Effective mass along ∇x from the ground state's density, in an oblique lattice with plane group p2

In the infinite continuum, H = −∇² + (∇²√ρ)/√ρ has ground state √ρ, where

ρ = 1 − 0.4 C₁ + 0.4 C₂
C₁ = cos x
C₂ = cos(x + y)

The coordinates are the phases of the reciprocal basis vectors, in which ∇² = ∂x² + 0.5∂x∂y + 1.5∂y². For small k along ∇x the lowest band is φ|k|². Bound φ = m/m*, which is also a mean-field condensate's superfluid fraction at this density.

Bounds are rounded outwards (lower ones down, upper ones up). Percentages come from the printed numbers.

For periodic u, the state √ρ exp(iκ(x + u)) has energy κ²J, where J = ⟨ρ|∇(x + u)|²⟩ is a mean over the cell. The best u is exact to order κ², so φ = min J. Term by term, 0.2 ≤ ρ ≤ 1.8, so φ ≥ 0.2. By Cauchy–Schwarz, any conserved current also gives a lower bound. A uniform one gives φ ≥ 1/⟨1/ρ⟩ ≥ 0.78. At fixed x, ρ averages to 1 − 0.4 cos x, so the best u(x) gives the harmonic mean of that, φ ≤ 0.92.

Any u has a residual r = ∇·ρ∇(x + u), and correcting it would lower J by exactly ⟨r (−∇·ρ∇)⁻¹ r⟩. Replacing ρ there by its extremes puts the minimum between J − R/0.2 and J − R/1.8, where R = ⟨r (−∇²)⁻¹ r⟩. These six waves are needed, with −∇²f = tf:

wave | t | mean square
f₁ = sin x | 1 | 1/2
f₂ = sin(x + y) | 3 | 1/2
f₃ = sin y | 1.5 | 1/2
f₄ = sin 2x | 4 | 1/2
f₅ = sin(2x + y) | 6.5 | 1/2
f₆ = sin(2x + 2y) | 12 | 1/2

∇x·∇C₁ = −f₁ and ∇x·∇C₂ = −1.25 f₂. So u = 0 has r = 0.4 f₁ − 0.5 f₂ and R = 0.4²×(1/2)/1 + 0.5²×(1/2)/3 ≈ 0.1217, giving 0.39 ≤ φ ≤ 0.94, which gains nothing from below. Next vary u in f₁ and f₂.

−∇·(C₁∇f₁) = f₄
−∇·(C₂∇f₁) = (1/8) f₃ + (9/8) f₅
−∇·(C₁∇f₂) = (7/8) f₃ + (17/8) f₅
−∇·(C₂∇f₂) = 3 f₆

With coefficients c₁ and c₂, J = 1 − 0.4 c₁ + 0.5 c₂ + 0.5 c₁² + 1.5 c₂². Near its minimum, u = 0.4 f₁ − 0.17 f₂ has J ≈ 0.8784 and
r = 0.01 f₂ − 0.0795 f₃ + 0.16 f₄ − 0.3245 f₅ + 0.204 f₆.
Then R ≈ 0.0152 (its largest parts being 53% from f₅, 21% from f₄ and 14% from f₃), so 0.802 ≤ φ ≤ 0.870. The best u has the symmetry of ∇x·∇ρ, and all such waves up to a cutoff give:

symmetrized waves in u | J ≤ | φ ≥ | φ ≤ | width/(1 − φ) | time
4 with t ≤ 3 | 0.877 | 0.809 | 0.869 | 42% | 20 ms
9 with t ≤ 6.5 | 0.864 | 0.844 | 0.862 | 13% | 1 ms
20 with t ≤ 15.5 | 0.8595 | 0.8527 | 0.8588 | 4.3% | 4 ms
44 with t ≤ 35.5 | 0.85757 | 0.85706 | 0.85751 | 0.32% | 1 ms
97 with t ≤ 73 | 0.857409 | 0.857382 | 0.857406 | 0.017% | 6 ms
214 with t ≤ 163 | 0.85739928 | 0.85739897 | 0.85739924 | 0.00019% | 8 ms

So 1.16631780 ≤ m*/m ≤ 1.16631818. Second order in ρ − 1 gives 1 − 0.1217, which is provably too high, by about 15% of 1 − φ. Along ∇y, φ lies in [0.932, 0.933], so that direction is lighter.

Changing the modulation gives:

ρ | second order | certified φ
1 − 0.2 C₁ + 0.2 C₂ | 0.970 | [0.968, 0.969]
1 + 0.4 C₂ | 0.958 | [0.956, 0.957]
1 − 0.4 C₁ | 0.920 | [0.916, 0.917]